A moment bootstrap for the extended Hubbard model of poly(vinylene sulfide)

An infinite chain of C2H2S units is modelled by one π orbital on each of the sites A, B (carbon); C (sulfur). Each cell's bonds, with the far end's cell offset in brackets, are of two types:
  α: A–B, with t = 2.6
  β: B–C, C–A(1), with t = 1.7
Each site has two bonds.

  H = Σ_bonds [−t T_ij + V q_i q_j] + Σ_sites (U/2) q_i²,

with T_ij = Σ_σ (c†_iσ c_jσ + h.c.) and q_i = n_i − Z_i. Here V = 3 and U = 10; Z = 1 on A and B; Z = 2 on C. Energies are in eV. There are n = 4/3 electrons per site, or 4 per cell, and e is the ground-state energy per site. Which families of operators raise the lower bound on e most?

Bounds on e are rounded outwards (lower ones down, upper ones up). Gaps and percentages come from the rounded bounds.

For any operators O_a, the matrix ⟨O_a† O_b⟩ is positive semidefinite. The expectation values (moments) of a ground state averaged over the symmetries of H obey this. So the least energy of all symmetric moments that do, and that have the given density, is a lower bound, which a sum of squares certifies. Sites are named by position, so B1 is site B of cell 1. The equations of motion
  [c↑(A1), H] = −1.7 c↑(C0) + 10(n↓(A1) − ½) c↑(A1) − 2.6 c↑(B1) + 3 [q(C0) + q(B1)] c↑(A1),
  [c↑(C0), H] = −1.7 [c↑(B0) + c↑(A1)] − 10 c↑(C0) + 10(n↓(C0) − ½) c↑(C0) + 3 [q(B0) + q(A1)] c↑(C0)
suggest which O to try.

Positive density matrices on single bonds, kept throughout, give e ≥ −1.56238. At that optimum the amplitudes g = ⟨c†_i↑ c_j↑⟩ around site A have Σg² = 0.384² + 0.217² ≈ 0.195, within Pauli's limit ⟨n↑⟩(1 − ⟨n↑⟩) = 0.555 × 0.445 ≈ 0.247. Operators are taken from windows: those of radius 0 to 3, counted in bonds, around the site C0 hold 1, 3, 5 and 7 sites. Taking as O every c_i and c†_i in the largest window gives −1.46664. That optimum has Σg² = 0.3789² + 0.1729² ≈ 0.173. The site is empty, spin up, spin down or doubly occupied with probabilities 0.086, 0.371, 0.371 and 0.172, for which Cauchy–Schwarz allows 0.371(√0.086 + √0.172)² ≈ 0.186. Adding b_iσ = (2n_i,−σ − 1)c_iσ gives −1.31761. With windows of radius 0, 1, 2 and 3 this bound is −1.56238, −1.44464, −1.31983 and −1.31761.

Upper bounds come from trial states. Uncorrelated sites, filled at random so as to minimize just the on-site terms, have energy 0. A Hartree–Fock state (local spins up to 0.32, hardly any net spin) gives e ≤ −0.88122. A matrix-product state of bond dimension 16 gives e ≤ −1.14727. A gap is the distance from a lower bound to −1.14727, relative to the energy 1.14727 gained over the uncorrelated sites.

Each round now tries every remaining family and keeps the best. One-site operators fill the window of radius 3, and the others that of radius 2, which has 4 bonds. Here a pair i, j is a bond; a triple i, j, k is any three connected sites; l is two bonds from i; ñ_i = n_i − 1; S is the spin. Adjoints and all spin components are included. The 3-site ρ is the density matrix of the sites A0 B0 C0 and B0 C0 A1. A ground state also has ⟨[H, O]⟩ = 0, which is tried for number-conserving O of low degree whose equation needs no new moments. Each entry is the rise of the rounded lower bound, in percent of the distance 0.17034 from −1.31761 to the upper bound, and 0 stands for anything under 0.05.
family | new moments at first | round 1 | round 2 | round 3 | round 4 | round 5 | round 6
{n_i, n_i², S_i, c†_i c_j} | 77 | 69.8 | 1.2 | 0.5 | 0 | 0 | 0
{c_i c_i, c_i c_j} | 25 | 17.2 | 1.0 | 0.4 | 0 | 0 | 0
ñ_i c_j | 51 | 82.4 | kept | kept | kept | kept | kept
S_i c_j | 58 | 40.2 | 7.9 | 4.4 | kept | kept | kept
c†_i c_j c_j | 50 | 9.2 | 4.3 | 2.3 | 0.8 | kept | kept
S_i S_j | 10 | 0 | 0 | 0 | 0 | 0 | 0
ñ_i ñ_j | 6 | 0 | 0 | 0 | 0 | 0 | 0
S_i b_j | 58 | 31.1 | 5.6 | 2.9 | 0.7 | 0.5 | kept
c†_i c_j c_k | 142 | 9.6 | 9.1 | kept | kept | kept | kept
c_i c_j c_k | 26 | 0 | 0.1 | 0.4 | 0 | 0 | 0
S_i c_l | 47 | 3.4 | 1.0 | 1.9 | 0.4 | 0.3 | 0.2
3-site ρ | 121 | 77.3 | 8.8 | 3.8 | 0.7 | 0.4 | 0.3
⟨[H, O]⟩ = 0 | 0 | no equations | 1.0 | 1.5 | 0.5 | 0.4 | 0.4
Once ñ_i c_j is in, the gain from ⟨[H, O]⟩ = 0 grows from 0% to 1.0%. Most of what {n_i, n_i², S_i, c†_i c_j} offered in round 1 is also supplied by ñ_i c_j. Most of what 3-site ρ offered in round 1 is also supplied by ñ_i c_j.

In the ladder each row adds to those above it. The last columns are some uncertified means at one optimum. Sums and limits use their unrounded values.
added | moments | largest matrix | seconds for this solve alone | lower bound | gap | q_i² on A and B | q_i² on C | T_ij on α | T_ij on β | q_i q_j on β | Σg² | its Cauchy–Schwarz limit
bonds only | 22 | 4 | <0.1 | −1.56238 | 36% | 0.291 | 0.222 | 1.538 | 0.870 | −0.202 | 0.195 | 0.199
c_i | 30 | 7 | <0.1 | −1.46664 | 28% | 0.258 | 0.172 | 1.516 | 0.692 | −0.172 | 0.173 | 0.186
b_i | 50 | 14 | 0.1 | −1.31761 | 15% | 0.270 | 0.195 | 1.504 | 0.619 | −0.184 | 0.165 | 0.190
ñ_i c_j | 101 | 22 | 0.1 | −1.17718 | 2.6% | 0.242 | 0.097 | 1.567 | 0.436 | −0.051 | 0.165 | 0.182
c†_i c_j c_k | 273 | 40 | 0.5 | −1.16167 | 1.3% | 0.246 | 0.089 | 1.582 | 0.418 | −0.044 | 0.167 | 0.184
S_i c_j | 348 | 48 | 0.7 | −1.15418 | 0.60% | 0.247 | 0.082 | 1.593 | 0.398 | −0.039 | 0.169 | 0.185
c†_i c_j c_j | 421 | 56 | 1 | −1.15282 | 0.48% | 0.247 | 0.081 | 1.596 | 0.395 | −0.037 | 0.169 | 0.185
S_i b_j | 560 | 64 | 2 | −1.15199 | 0.41% | 0.247 | 0.080 | 1.598 | 0.393 | −0.037 | 0.169 | 0.185
⟨[H, O]⟩ = 0 | 560 | 64 | 2 | −1.15131 | 0.35% | 0.246 | 0.079 | 1.599 | 0.390 | −0.035 | 0.169 | 0.184
all the others at once | 754 | 70 | 3 | −1.15075 | 0.30% | 0.246 | 0.078 | 1.600 | 0.388 | −0.034 | 0.169 | 0.184

From the bound −1.15131 after round 6, leaving out ñ_i c_j costs 0.00592; c†_i c_j c_k costs 0.00508; c_i costs 0.00493; b_i costs 0.00305; S_i c_j costs 0.00250; c†_i c_j c_j costs 0.00102; S_i b_j costs 0.00078; ⟨[H, O]⟩ = 0 costs 0.00068.

The gap 0.00348 of the best bound splits among the terms of H by the difference of their uncertified means:
term | coefficient per site | mean in the bound | in the best trial state | part of the gap
q_i² on A and B | 10/3 | 0.24570 | 0.24436 | −0.0045
q_i² on C | 5/3 | 0.07789 | 0.07504 | −0.0048
T_ij on α bonds | −13/15 | 1.60044 | 1.60142 | −0.0008
q_i q_j on α bonds | 1 | −0.20531 | −0.20551 | −0.0002
T_ij on β bonds | −17/15 | 0.38769 | 0.37879 | 0.0101
q_i q_j on β bonds | 2 | −0.03392 | −0.03209 | 0.0037

Result: −1.15075 ≤ e ≤ −1.14727 eV, a gap of 0.30%. The best mean-field energy found, −0.88122, is too high by 0.26605 to 0.26953.